Nucleation of superconductivity at a surface in a stepped magnetic field

The linearized Ginzburg–Landau operator H = −∂²/∂x² + (−i∂/∂y − A(x))² acts in the continuum half-plane, with ∂ψ/∂x = 0 at x = 0. The field B = A′ is 0.5 for 0 < x < 1.5 and 1 for x > 1.5, and A(0) = 0. Enclose E, the bottom of the spectrum.

Bounds are rounded outwards (lower ones down, upper ones up), and the least values of G and the parabolas' minima are rounded down. Gaps come from the printed numbers.

Here A = ½x and x − 0.75 in turn. For ψ = e^(iky)f(x), the potential for f is (A − k)², with lowest level E(k).

From above, take f = 15 − 2x − x² on 0 < x < 3, and 0 elsewhere.
x | ∫f² | ∫f′² | ∫Af² | ∫A²f²
0 to 1.5 | 39573/160 | 39/2 | 102843/1280 | 661851/17920
1.5 to 3 | 8523/160 | 129/2 | 9801/160 | ≈75.2459
The best k is ⟨A⟩ ≈ 0.4711, with energy 0.2794 + 0.3732 − 0.2219, so E ≤ 0.431.

At k = 0.5, for any continuous F, expanding ∫(f′ + Ff)² ≥ 0 bounds E(k) by the least of G = F′ − F² + (A − 0.5)².
x | F | G | least
0 to 0.25 | 0.2x | 0.45 − 0.5x + 0.21x² | 0.338
0.25 to 0.5 | −0.02 + 0.28x | 0.5296 − 0.4888x + 0.1716x² | 0.328
0.5 to 0.75 | −0.06 + 0.36x | 0.6064 − 0.4568x + 0.1204x² | 0.331
0.75 to 1 | −0.12 + 0.44x | 0.6756 − 0.3944x + 0.0564x² | 0.337
1 to 1.25 | −0.2 + 0.52x | 0.73 − 0.292x − 0.0204x² | 0.333
1.25 to 1.5 | −0.35 + 0.64x | 0.7675 − 0.052x − 0.1596x² | 0.330
1.5 to 1.75 | −0.41 + 0.68x | 2.0744 − 1.9424x + 0.5376x² | 0.321
1.75 to 2 | −0.48 + 0.72x | 2.0521 − 1.8088x + 0.4816x² | 0.353
above 2 | −0.84 + 0.9x | 1.7569 − 0.988x + 0.19x² | 0.472
The boundary term has the right sign, as F(0) = 0 ≥ 0, so E(0.5) ≥ 0.321, against an uncertified estimate of 0.383.

Outside −2.5 ≤ k ≤ 3.25, |A − k| ≥ 2.5 for 0 ≤ x ≤ 1.5. Any zero of A − k then has 2.5 magnetic lengths of uniform field on each side. Cut out with Neumann ends, that oscillator starts above 0.98|B|, and the potential is higher everywhere else, so E(k) ≥ 0.98. In between, E(k) − k² is a minimum of functions linear in k, so it's concave and lies above its chords. Fine step potentials bound E(k) at each node:
k | E(k) ≥ | parabola below E back to the last node (rounded) | its minimum
−2.5 | 8.234 | – | –
0.3 | 0.402 | k² − 0.5971k + 0.4911 | 0.401 at 0.30
0.5 | 0.382 | k² − 0.9000k + 0.5820 | 0.379 at 0.45
0.6 | 0.394 | k² − 0.9800k + 0.6220 | 0.382 at 0.5
1 | 0.557 | k² − 1.1925k + 0.7495 | 0.394 at 0.6
2 | 0.969 | k² − 2.5880k + 2.1450 | 0.470 at 1.29
3.25 | 0.999 | k² − 5.2260k + 7.4210 | 0.593 at 2.61
The weakest stretch, 0.3 to 0.5, gives E ≥ 0.379.

Finite elements at k = 0.466 give E ≤ 0.381853. Adding nodes where the bound is weakest, with each E(k) bounded to five places:
nodes | weakest k | lower | gap/max abs(B) | seconds
2 | 1.00 | −4.1 | 4.5 | 0.4
4 | 0.35 | 0.13 | 0.25 | 0.7
7 | 0.45 | 0.3801 | 0.0018 | 1
9 | 0.46 | 0.381802 | 5.1e-5 | 1
With 9 nodes, the parabolas stay above the unrounded upper bound outside [0.45, 0.5], so any minimizing k lies there.

At k = 0.466, ⟨x⟩ ≈ 0.87, ⟨(A − k)²⟩ ≈ 0.149 and E″ ≈ 1.5, and the regions hold 0.8379 and 0.1621 of the state (uncertified). The band dips at least 0.618 below the bulk Landau level 1. The commutator bound H ≥ B ≥ 0.5 is false here, as it omits a boundary term.